Classical Heisenberg spins on the sawtooth chain, with J₁, J₂, J₂′, J₄ and J₄′

The infinite sawtooth chain has sites (0,0) of type A and (1,1) of type B, repeated with period (2,0), with metric R² = x² + y². Each site has a classical unit vector S in three dimensions, and H = Σ J Sᵢ·Sⱼ, counting each pair once, with couplings labelled by symmetry class.

class | R² | example | pairs per site
1 | 2 | (0,0) to (1,1), A–B | 1
2 | 4 | (0,0) to (2,0), A–A | 1/2
2′ | 4 | (−1,1) to (1,1), B–B | 1/2
4 | 16 | (0,0) to (4,0), A–A | 1/2
4′ | 16 | (−3,1) to (1,1), B–B | 1/2

Bound the ground-state energy per site, E₀, for (J₁, J₂, J₂′, J₄, J₄′) = (−10, −5, 4, 1, 1), (5, 1, 2, 2, 1), (8, 2, −6, 1, 1) and (−8, 3, 2, 1, 1).

Decimal bounds are rounded outwards (lower ones down, upper ones up). Gaps come from the printed bounds.

The Luttinger–Tisza method relaxes |S| = 1 on every site to ⟨|S|²⟩ = 1 on average. The energy is then a quadratic form in Fourier modes, so E₀ ≥ min λ(k), where λ is the lowest eigenvalue of Λ = ½ Σ J e^(ik·r), summed over the separations r from one sublattice to another. Here k·r = ux, and the sublattices are those of (0,0) and (1,1). The nonzero upper entries are
Λ₁₁ = J₂ cos 2u + J₄ cos 4u
Λ₁₂ = J₁ cos u
Λ₂₂ = J₂′ cos 2u + J₄′ cos 4u

Symmetric points of the zone, with some exact eigenvalues, are:
k₁ = 0°
k₂ = 90°: J₄ − J₂, J₄′ − J₂′

For (−10, −5, 4, 1, 1), in terms of each class's mean C = ⟨Sᵢ·Sⱼ⟩, the energy per site is E = −10C₁ − (5/2)C₂ + 2C₂′ + (1/2)C₄ + (1/2)C₄′ ≥ −31/2. A squared sum of the spins a, b, c, … of a cluster is never negative, and averaging it over the cluster's symmetry images constrains these means. Brackets give the classes of its pairs. Elaborate squares can do better than simple ones, but are listed only where they match the best bound from λ.
On the right triangle a (0,0), b (−1,1), c (1,1) [ab, ac in class 1; bc in 2′], ⟨|2a − b − c|²⟩ = 6 − 8C₁ + 2C₂′, so L₁ = 3 − 4C₁ + C₂′ ≥ 0.
On the straight row a (−2,0), b (0,0), c (2,0) [ab, bc in 2; ac in 4], ⟨|2b − a − c|²⟩ = 6 − 8C₂ + 2C₄, so L₂ = 3 − 4C₂ + C₄ ≥ 0.
On (−1,1), (1,1), (3,1) [ab, bc in 2′; ac in 4′], L₃ = ⟨|a − b + c|²⟩ = 3 − 4C₂′ + 2C₄′ ≥ 0. So E + 81/8 = (5/2)L₁ + (1/2)L₂ + (1/8)L₃ + (1/2)(1 − C₂) + (1/4)(1 + C₄′) ≥ 0.
In floating point, λ = −10.4659, −3 at the symmetric points. The least found is −10.4659, at k₁. That is weaker than the bound so far. The eigenvector at 0° would need |S|² = (1.41, 0.59) on the sublattices.
Lyons and Kaplan fix ⟨|S|²⟩ on each type of site, so a shift of Λ’s diagonal that sums to zero costs unit spins nothing. Adding 46/13 on A and −46/13 on B lifts the least λ to −9.6073, at k = 19.1°. A grid of N steps along each reciprocal period misses at most B(2π/N)²/8, where B sums bounds on Λ's second derivatives in those phases. With B = 23/2, the grid N = 8192 (refined only where needed, in interval arithmetic) has the least λ = −9.60728, and so proves E₀ ≥ −9.6073.
Coplanar spins at azimuth k·r + φ on the site at r (one φ for each sublattice), with k = 19.1°, φ = (0°, 0°), all at polar angle 90° (as whenever none is given), have C = (0.94495, 0.78586, 0.78586, 0.23514, 0.23514) and E ≤ −9.6072. So −9.6073 ≤ E₀ ≤ −9.6072. Relative to the size of the upper bound, the gaps were 61% (bonds), 5.4% (squares) and 0.0010% (Lyons–Kaplan, all from the grid and rounding).

For (5, 1, 2, 2, 1), E = 5C₁ + (1/2)C₂ + C₂′ + C₄ + (1/2)C₄′ ≥ −8.
On the sites of L₁, ⟨|2a + b + c|²⟩ = 6 + 8C₁ + 2C₂′, so L₄ = 3 + 4C₁ + C₂′ ≥ 0.
On (0,0), (2,0), (1,1) [ac, bc in 1; ab in 2], ⟨|a + b + 2c|²⟩ = 6 + 8C₁ + 2C₂, so L₅ = 3 + 4C₁ + C₂ ≥ 0.
On the sites of L₁, L₆ = ⟨|a + b + c|²⟩ = 3 + 4C₁ + 2C₂′ ≥ 0. So E + 21/4 = (1/2)L₄ + (1/2)L₅ + (1/4)L₆ + (1 + C₄) + (1/2)(1 + C₄′) ≥ 0.
Here λ = −2, −1 at the symmetric points. The least found is −5.0779, at k = 43.7°. With B = 41/4, the grids N = 8, 64, 8192 have the least λ = −5.0707, −5.0707, −5.0779, and so prove E₀ ≥ −5.87, −5.0831, −5.0780. The eigenvector there would need |S|² = (1.14, 0.86) on the sublattices.
Adding 13/25 on A and −13/25 on B lifts the least λ to −5.0408, at k = 43.9°. With B = 41/4, the grid N = 8192 has the least λ = −5.04075, and so proves E₀ ≥ −5.0408.
Coplanar spins with k = 43.9°, φ = (0°, 180°) have C = (−0.72055, 0.03839, 0.03839, −0.99705, −0.99705) and E ≤ −5.0407. So −5.0408 ≤ E₀ ≤ −5.0407. The gaps were 59% (bonds), 4.2% (squares), 0.74% (Luttinger–Tisza) and 0.0020% (Lyons–Kaplan, all from the grid and rounding).

For (8, 2, −6, 1, 1), E = 8C₁ + C₂ − 3C₂′ + (1/2)C₄ + (1/2)C₄′ ≥ −13.
On a (0,0), b (4,0), c (1,1), d (3,1) [ac, bd in 1; cd in 2′; ad, bc in a further class 3, with R² = 10; ab in 4], ⟨|a + b + c + d|²⟩ = 4 + 4C₁ + 2C₂′ + 2C₄ + 4C₃, so 2 + 2C₁ + C₂′ + C₄ + 2C₃ ≥ 0. On a (0,0), b (2,0), c (−1,1), d (1,1), e (3,1) [ac, ad, bd, be in 1; ab in 2; cd, de in 2′; ae, bc in 3; ce in 4′], ⟨|a + b − c + 4d − e|²⟩ = 20 + 12C₁ + 2C₂ − 16C₂′ + 2C₄′ − 4C₃, so 10 + 6C₁ + C₂ − 8C₂′ + C₄′ − 2C₃ ≥ 0. Adding these two cancels C₃ and leaves L₇ = 12 + 8C₁ + C₂ − 7C₂′ + C₄ + C₄′ ≥ 0. So E + 9 = (1/2)L₄ + (1/2)L₅ + (1/2)L₇ ≥ 0.
Here λ = −9.9443, −1 at the symmetric points. The least found is −9.9443, at k₁. That is weaker than the bound so far. The eigenvector at 0° would need |S|² = (0.55, 1.45) on the sublattices.
Adding −4 on A and 4 on B lifts the least λ to −9, at k₁.
Collinear spins with k = 0°, φ = (0°, 180°) have C = (−1, 1, 1, 1, 1) and E = −9. So E₀ = −9. The gaps were 44% (bonds) and 0 (squares).

For (−8, 3, 2, 1, 1), E = −8C₁ + (3/2)C₂ + C₂′ + (1/2)C₄ + (1/2)C₄′ ≥ −23/2.
On the sites of L₅, ⟨|a + b − 2c|²⟩ = 6 − 8C₁ + 2C₂, so L₈ = 3 − 4C₁ + C₂ ≥ 0.
On the sites of L₁, L₉ = ⟨|b + c − a|²⟩ = 3 − 4C₁ + 2C₂′ ≥ 0. So E + 7 = (3/2)L₈ + (1/2)L₉ + (1/2)(1 + C₄) + (1/2)(1 + C₄′) ≥ 0.
Here λ = −4.5156, −2 at the symmetric points. The least found is −6.6670, at k = 43.2°. With B = 9, the grids N = 8, 64, 8192 have the least λ = −6.6569, −6.66355, −6.66697, and so prove E₀ ≥ −7.36, −6.6744, −6.6670.
Adding −3/100 on A and 3/100 on B lifts the least λ to −6.6669, at k = 43.2°. With B = 9, the grid N = 8192 has the least λ = −6.66689, and so proves E₀ ≥ −6.6669.
Coplanar spins with k = 43.2°, φ = (0°, 0°) have C = (0.72897, 0.06279, 0.06279, −0.99211, −0.99211) and E ≤ −6.6668. So −6.6669 ≤ E₀ ≤ −6.6668. The gaps were 72% (bonds), 5.0% (squares), 0.0030% (Luttinger–Tisza, at the level of rounding) and 0.0015% (Lyons–Kaplan, all from the grid and rounding).